Ground state of a quantum graph with two independent loops and five Dirichlet ends

The wires are AB, AD, BC, CF, CG, DE, DG, FG, FH, HI, HK, IJ, IL, AO, BO, EO, EO, HO of length 1. On each, the Hamiltonian is −d²/dx². At an end marked O, ψ = 0. At the vertices A to L, ψ is continuous and its outgoing slopes add up to zero. Bound the lowest level λ₁.

Bounds are rounded outwards (lower ones down, upper ones up), and the tabulated energies are rounded up. Gaps come from the printed bounds.

The total length is 18, and cutting HI, HK, IJ or IL would isolate a part from O, so rearrangement onto an interval with one free end gives λ₁ ≥ π²/1296 ≥ 0.00761.

The torsion function w solves −w″ = 1. Its vertex values, named after the vertices, obey Σ(own − neighbour's)/ℓ = Σℓ/2, summed over a vertex's wires, of lengths ℓ:

6A − 2B − 2D = 3
−2A + 6B − 2C = 3
−2B + 6C − 2F − 2G = 3
−2A + 6D − 2E − 2G = 3
−2D + 6E = 3
−2C + 6F − 2G − 2H = 3
−2C − 2D − 2F + 6G = 3
−F + 4H − I − K = 2
−2H + 6I − 2J − 2L = 3
−2I + 2J = 1
−2H + 2K = 1
−2I + 2L = 1

So (A, B, C, D, E, F, G, H, I, J, K, L) = (53, 60, 100, 72, 33, 110, 103, 100, 145, 154, 109, 154)/18.

wire | ℓ | w, with x from the first end | maximum | ∫w | ∫w²
AB | 1 | 53/18 + 8x/9 − x²/2 | 3.340 at x = 8/9 | 29/9 | 10.40
AD | 1 | 53/18 + 14x/9 − x²/2 | 4 at D | 32/9 | 12.74
BC | 1 | 10/3 + 49x/18 − x²/2 | 50/9 at C | 163/36 | 20.91
CF | 1 | 50/9 + 19x/18 − x²/2 | 55/9 at F | 71/12 | 35.03
CG | 1 | 50/9 + 2x/3 − x²/2 | 52/9 at x = 2/3 | 103/18 | 32.75
DE | 1 | 4 − 5x/3 − x²/2 | 4 at D | 3 | 9.39
DG | 1 | 4 + 20x/9 − x²/2 | 103/18 at G | 89/18 | 24.70
FG | 1 | 55/9 + x/9 − x²/2 | 6.117 at x = 1/9 | 6 | 36.01
FH | 1 | 55/9 − x/18 − x²/2 | 55/9 at F | 71/12 | 35.03
HI | 1 | 50/9 + 3x − x²/2 | 145/18 at I | 62/9 | 47.98
HK | 1 | 50/9 + x − x²/2 | 109/18 at K | 53/9 | 34.70
IJ | 1 | 145/18 + x − x²/2 | 77/9 at J | 151/18 | 70.40
IL | 1 | 145/18 + x − x²/2 | 77/9 at L | 151/18 | 70.40
AO | 1 | 53/18 − 22x/9 − x²/2 | 53/18 at A | 14/9 | 3.14
BO | 1 | 10/3 − 17x/6 − x²/2 | 10/3 at B | 7/4 | 3.99
EO | 1 | 11/6 − 4x/3 − x²/2 | 11/6 at E | 1 | 1.28
EO | 1 | 11/6 − 4x/3 − x²/2 | 11/6 at E | 1 | 1.28
HO | 1 | 50/9 − 91x/18 − x²/2 | 50/9 at H | 103/36 | 10.76

For a positive function, the least value of −w″/w is a lower bound (Barta), so λ₁ ≥ 1/max w ≥ 0.1168. As a trial state, w gives λ₁ ≤ ∫w/∫w² ≈ 80.53/460.9, at most 0.1748.

Grounding one more vertex (ψ = 0 there) gives a lowest level of at most λ₂. The new torsion function peaks at 8.062 for A, 7.806 for B, 6.697 for C, 7.693 for D, 8.352 for E, 11/2 for F, 6.661 for G, 3.643 for H, 4.494 for I, 4.952 for J, 6.044 for K and 4.952 for L. With H grounded it has A = 2391/1046, B = 1260/523, C = 1800/523, D = 1542/523, E = 1551/1046, F = 1485/523, G = 3741/1046, I = 5/2, J = 3, K = 1/2, L = 3 and peaks on CG, so Barta gives λ₂ ≥ 0.274.

The energy of w is 80.53/460.9 ≈ 0.17472, and its variance is 18/460.9 − 0.17472² ≈ 0.00853. Temple's bound is 0.17472 − 0.00853/(0.274 − 0.17472), so λ₁ ≥ 0.0888, no better than Barta's 0.1168. Each further step solves −v″ = w and replaces w by v. The table gives its energy and variance, and Temple's bound both with λ₂ ≥ 0.274 and with λ₂ ≥ 0.358, which an exact count of levels proves.

step | upper | variance | lower, with 0.274 | with 0.358 | smaller gap/upper | time so far
1 | 0.17473 | 0.00853 | 0.0888 | 0.1281 | 27% | <1 ms
2 | 0.1638 | 0.000480 | 0.1594 | 0.1613 | 1.5% | 2 ms
3 | 0.161952 | 9.1×10⁻⁵ | 0.16113 | 0.16148 | 0.29% | 5 ms
4 | 0.1615853 | 1.84×10⁻⁵ | 0.161421 | 0.161491 | 0.058% | 7 ms